Quantum Max Cut on a polyhedron of 12 triangles and 1 hexagon, with weights

On 10 qubits, hᵢⱼ = (1 − SWAPᵢⱼ)/2 projects on a singlet. Bound the top eigenvalue λ of Σ w hᵢⱼ over the 21 edges:
w = 2 on the path 1–2–…–8, 1–6, 1–10, 2–8, 2–10, 3–8, 4–7, 4–8, 5–7, 6–10, 7–10, 8–10
w = 1 on 7–9, 8–9, 9–10

Bounds are rounded outwards (lower ones down, upper ones up). Percentages come from the printed bounds, and the share of λ that the matching achieves is rounded down.

Any state's score bounds λ from below. A maximum cut, {1,3,5,8,10} | {2,4,6,7,9}, misses 1–10, 3–8, 4–7, 6–7, 7–9, 8–10, and scores 28/2 as a product state. Singlets on the matching 1–2, 3–4, 5–6, 7–9, 8–10 leave 1/4 on the other edges, and score 9 + 30/4 = 16.5.

From above, a star of d edges has Σh ≤ (d+1)/2, so the positive parts of 2⟨h⟩ − 1 form a fractional matching. Its dual, yᵢ + yⱼ ≥ w with y = 1 on {1…8,10} (0 elsewhere), gives λ ≤ (39 + 9)/2 = 24.

Squares of Hermitian operators are nonnegative, and expand by h² = h and {hᵢⱼ, hᵢₖ} = (hᵢⱼ + hᵢₖ − hⱼₖ)/2. Images are under the 6 symmetries generated by (1 3)(4 6)(8 10) and (1 3 5)(2 4 6)(7 10 8).
  (9 − 4(h₁,₂ + h₂,₃ + h₂,₈ + h₂,₁₀))² = 81 − 32(h₁,₂ + h₂,₃ + h₂,₈ + h₂,₁₀) − 8(h₁,₃ + h₁,₈ + h₁,₁₀ + h₃,₈ + h₃,₁₀ + h₈,₁₀), weight 3, 3 images
  (3 − 2(h₁,₂ + h₁,₁₀ + h₂,₁₀))² = 9 − 6(h₁,₂ + h₁,₁₀ + h₂,₁₀), weight 8, 6 images
  (3 − 2(h₇,₈ + h₇,₉ + h₈,₉))² = 9 − 6(h₇,₈ + h₇,₉ + h₈,₉), weight 6, 3 images
  (3 − 2(h₇,₈ + h₇,₁₀ + h₈,₁₀))² = 9 − 6(h₇,₈ + h₇,₁₀ + h₈,₁₀), weight 14
The weighted sum is ≥ 0, with constant 3×3×81 + 6×8×9 + 3×6×9 + 14×9 = 1449. Dropping non-edges, each coefficient of −h should reach 72w:
  1–2, 1–6, 2–3, 3–4, 4–5, 5–6: 3×32 + 8×6 = 144
  1–10, 3–8, 5–7: 2×3×8 + 2×8×6 = 144
  2–8, 2–10, 4–7, 4–8, 6–7, 6–10: 3×32 + 8×6 = 144
  7–8, 7–10, 8–10: 3×8 + 6×6 + 14×6 = 144
  7–9, 8–9, 9–10: 2×6×6 = 72
So λ ≤ 1449/72 = 20.125.

Diagonalization certifies 18.40785 ≤ λ ≤ 18.40786. Measured from the lower end, the stars are 30% off and these squares 9.3%. At level k of a hierarchy, a semidefinite program finds the best sum of squares of degree-k polynomials in Paulis or swaps:
  Pauli level 1 (12 moments): λ ≤ 23.9023, 30% off
  swap level 1 (132 moments): λ ≤ 18.9533, 3.0% off
  Pauli level 2 (132 moments, 0.1 s): λ ≤ 18.7044, 1.6% off
  swap level 1 plus products of two edges (618 moments, 1 s): λ ≤ 18.40786, <0.001% off

Uncertified ⟨h⟩ at swap level 1 (in brackets, one of several top eigenstates, symmetrized), for one edge of each symmetry class: 0.66 (0.65) on 1–2, 0.40 (0.29) on 1–10, 0.38 (0.40) on 2–8, 0.47 (0.45) on 7–8, 0.43 (0.46) on 7–9. The relaxation puts 12.190 on the 36 pairs within {1…8,10}, where a total spin ≥ 1/2 allows (9 − 1)(9 + 3)/8 = 12. That constraint alone gives 18.8989, closing 10% of the gap.

Total spin 5 scores 0. For each lower total spin S, the top eigenvalue, and its bound from swap level 1 with ⟨hS²⟩ = S(S+1)⟨h⟩ imposed:
  S = 4, irrep [9,1], dimension 10 − 1 = 9: x/2 ≈ 6.959, where x³ − 27x² + 218x − 500 = 0; bound 7.112
  S = 3, irrep [8,2], dimension 45 − 10 = 35: 12.090; bound 12.470
  S = 2, irrep [7,3], dimension 120 − 45 = 75: 15.623; bound 16.232
  S = 1, irrep [6,4], dimension 210 − 120 = 90: 17.887; bound 18.458
  S = 0, irrep [5,5], dimension 252 − 210 = 42: 18.408; bound 18.878
Only S = 0 and 1 have bounds reaching λ.

By the printed squares alone, the matching achieves 16.5/20.125 ≥ 81.9% of λ.